Handy–Bessis bounds for a superconducting island with Josephson energy 8 cos 2φ − 12 cos 3φ − 8 sin 3φ

A superconducting island has H = 4n² + V in units of its charging energy e²/2C, with V = 8 cos 2φ − 12 cos 3φ − 8 sin 3φ. The phase φ has period 2π, and n = −i d/dφ counts Cooper pairs, with no cut-off. V has a local minimum of −21.1 at φ ≈ −1.84; a local minimum of −16.4 at φ ≈ 2.17; a local minimum of −7.22 at φ ≈ 0.257; a local maximum of 8.53 at φ ≈ 1.15; a local maximum of 14.4 at φ ≈ −0.726; a local maximum of 21.9 at φ ≈ −2.98. Bound the lowest level, E₀.

Bounds, including derived ones, are rounded outwards (lower ones down, upper ones up). Widths come from the printed numbers.

The lowest state has no node, so cₜ = ∫ψ cos tφ dφ and sₜ = ∫ψ sin tφ dφ are the moments of a positive measure. For a test function h, (H − E)h = R with
  R = −4h″ + (8 cos 2φ − 12 cos 3φ − 8 sin 3φ − E)h.
At E = E₀, ∫Rψ dφ = 0. Taking h = cos tφ and sin tφ gives
  −6cₜ₊₃ + 4cₜ₊₂ + [4t² − E]cₜ + 4cₜ₋₂ − 6cₜ₋₃ − 4sₜ₊₃ + 4sₜ₋₃ = 0
  4cₜ₊₃ − 4cₜ₋₃ − 6sₜ₊₃ + 4sₜ₊₂ + [4t² − E]sₜ + 4sₜ₋₂ − 6sₜ₋₃ = 0
With c₀ = 1, in terms of E, c₁, s₁, c₂, s₂ and c₃,
  s₃ = −0.125E + c₂ − 1.5c₃
  s₄ = (−3E + 32c₁ − 4Ec₁ − 6Es₁ − 24c₂ + 20s₂ − 20c₃)/52
  c₄ = (E + 24c₁ − 3Ec₁ + 2Es₁ − 18c₂ − 24s₂ + 24c₃)/26
  s₅ = (104 − 5E − 120c₁ − 24Ec₁ + 130s₁ − 10Es₁ + 272c₂ − 26Ec₂ + 588s₂ − 39Es₂ + 36c₃)/338
  c₅ = (156 + 12E − 50c₁ − 10Ec₁ − 312s₁ + 24Es₁ + 564c₂ − 39Ec₂ − 600s₂ + 26Es₂ + 184c₃)/338

Their Toeplitz matrix must be positive. Where that fails, some h has R > 0, which the integral above forbids at E₀. At E = −12,
  h = 4.5 + sin φ + cos 3φ + sin 3φ
  h″ = −sin φ − 9 cos 3φ − 9 sin 3φ
  R = 44 + 4 cos φ + 16 sin φ + 32 cos 2φ + 6 sin 2φ − 6 cos 3φ + 16 sin 3φ + 4 cos 4φ − 6 sin 4φ + 4 cos 5φ + 4 sin 5φ − 2 cos 6φ − 10 sin 6φ
R is positive, with minimum 2.1 at φ ≈ −1.84. As h > 0 too, the local energy E + R/h exceeds E, and E₀ > −12 (Barta).
The table has the best bounds found as more moments are used, each with an exactly checked h. Diagonalization guides the search for E. The interval's width is relative to the first excitation energy, E₁ − E₀ ≈ 3.02.

moments up to | matrix size | E₀ | width | seconds
harmonic 4 | 5 | [−19.3, 13.8] | 11 | 0.03
harmonic 6 | 7 | [−10.2, 0.5] | 3.5 | 0.03
harmonic 8 | 9 | [−7.6, −2.6] | 1.7 | 0.05
harmonic 10 | 11 | [−6.22, −5.68] | 0.18 | 0.07
harmonic 12 | 13 | [−5.979, −5.929] | 0.017 | 0.08
harmonic 14 | 15 | [−5.9565, −5.9526] | 0.0013 | 0.1
harmonic 16 | 17 | [−5.95469, −5.95445] | 7.9×10⁻⁵ | 0.2
harmonic 20 | 21 | [−5.95457015, −5.95456974] | 1.4×10⁻⁷ | 0.3

E₀ is concave in the coefficient of sin 3φ in V, with slope ⟨sin 3φ⟩. The same method gives E₀ ≥ −6.0259094 at −8.2 and E₀ ≥ −5.8840647 at −7.8. The chords to E₀ ≤ −5.95456974 at −8 put ⟨sin 3φ⟩ in [0.3525, 0.3567], and diagonalization gives 0.3546.

Perturbation theory about the free island multiplies its lowest state by 1 + h₁ + h₂ + …, with
  h₁ = (−9 cos 2φ + 6 cos 3φ + 4 sin 3φ)/18
  h₂ = (−70200 cos φ − 46800 sin φ + 2025 cos 4φ − 2808 cos 5φ − 1872 sin 5φ + 500 cos 6φ + 1200 sin 6φ)/64800
Its energy term vanishes at order 3. Its partial sums, of the terms as rounded, compare with the best bounds on E₀ as follows.

order | energy term | sum | (sum − nearer bound)/(E₁ − E₀)
0 and 1 | 0 | 0 | 2.0
2 | −44/9 ≈ −4.8889 | −4.8889 | 0.35
4 | ≈ −2.5828 | −7.4717 | −0.50
5 | 1225/864 ≈ 1.4178 | −6.0539 | −0.033
6 | ≈ −1.6200 | −7.6739 | −0.57

Let E* be the lowest level for V = 8 cos 2φ − 12 cos 3φ − 4 sin 3φ. With test functions h,
  R = −4h″ + (8 cos 2φ − 12 cos 3φ − 4 sin 3φ − E)h
  −6cₜ₊₃ + 4cₜ₊₂ + [4t² − E]cₜ + 4cₜ₋₂ − 6cₜ₋₃ − 2sₜ₊₃ + 2sₜ₋₃ = 0
  2cₜ₊₃ − 2cₜ₋₃ − 6sₜ₊₃ + 4sₜ₊₂ + [4t² − E]sₜ + 4sₜ₋₂ − 6sₜ₋₃ = 0
  s₃ = −0.25E + 2c₂ − 3c₃
  s₄ = −0.15E + 0.4c₁ − 0.05Ec₁ − 0.15Es₁ + 0.6c₂ + 0.8s₂ − 1.6c₃
  c₄ = 0.05E + 1.2c₁ − 0.15Ec₁ + 0.05Es₁ − 1.2c₂ − 0.6s₂ + 1.2c₃
At E = −10,
  h = 4.6 − cos φ + 2 sin φ − 2 cos 2φ + cos 3φ
  h″ = cos φ − 2 sin φ + 8 cos 2φ − 9 cos 3φ
  R = 32 − 2 cos φ + 24 sin φ − 13.2 cos 2φ + 14 sin 2φ − 13.2 cos 3φ − 10.4 sin 3φ + 2 cos 4φ − 10 sin 4φ + 16 cos 5φ + 4 sin 5φ − 6 cos 6φ − 2 sin 6φ
R is positive, with minimum 2.1 at φ ≈ −1.86. Also h > 0, so E* > −10.
Moments up to harmonic 20 put E* in [−4.72713566, −4.72713544], and E* − E₀ in [1.22743408, 1.22743471].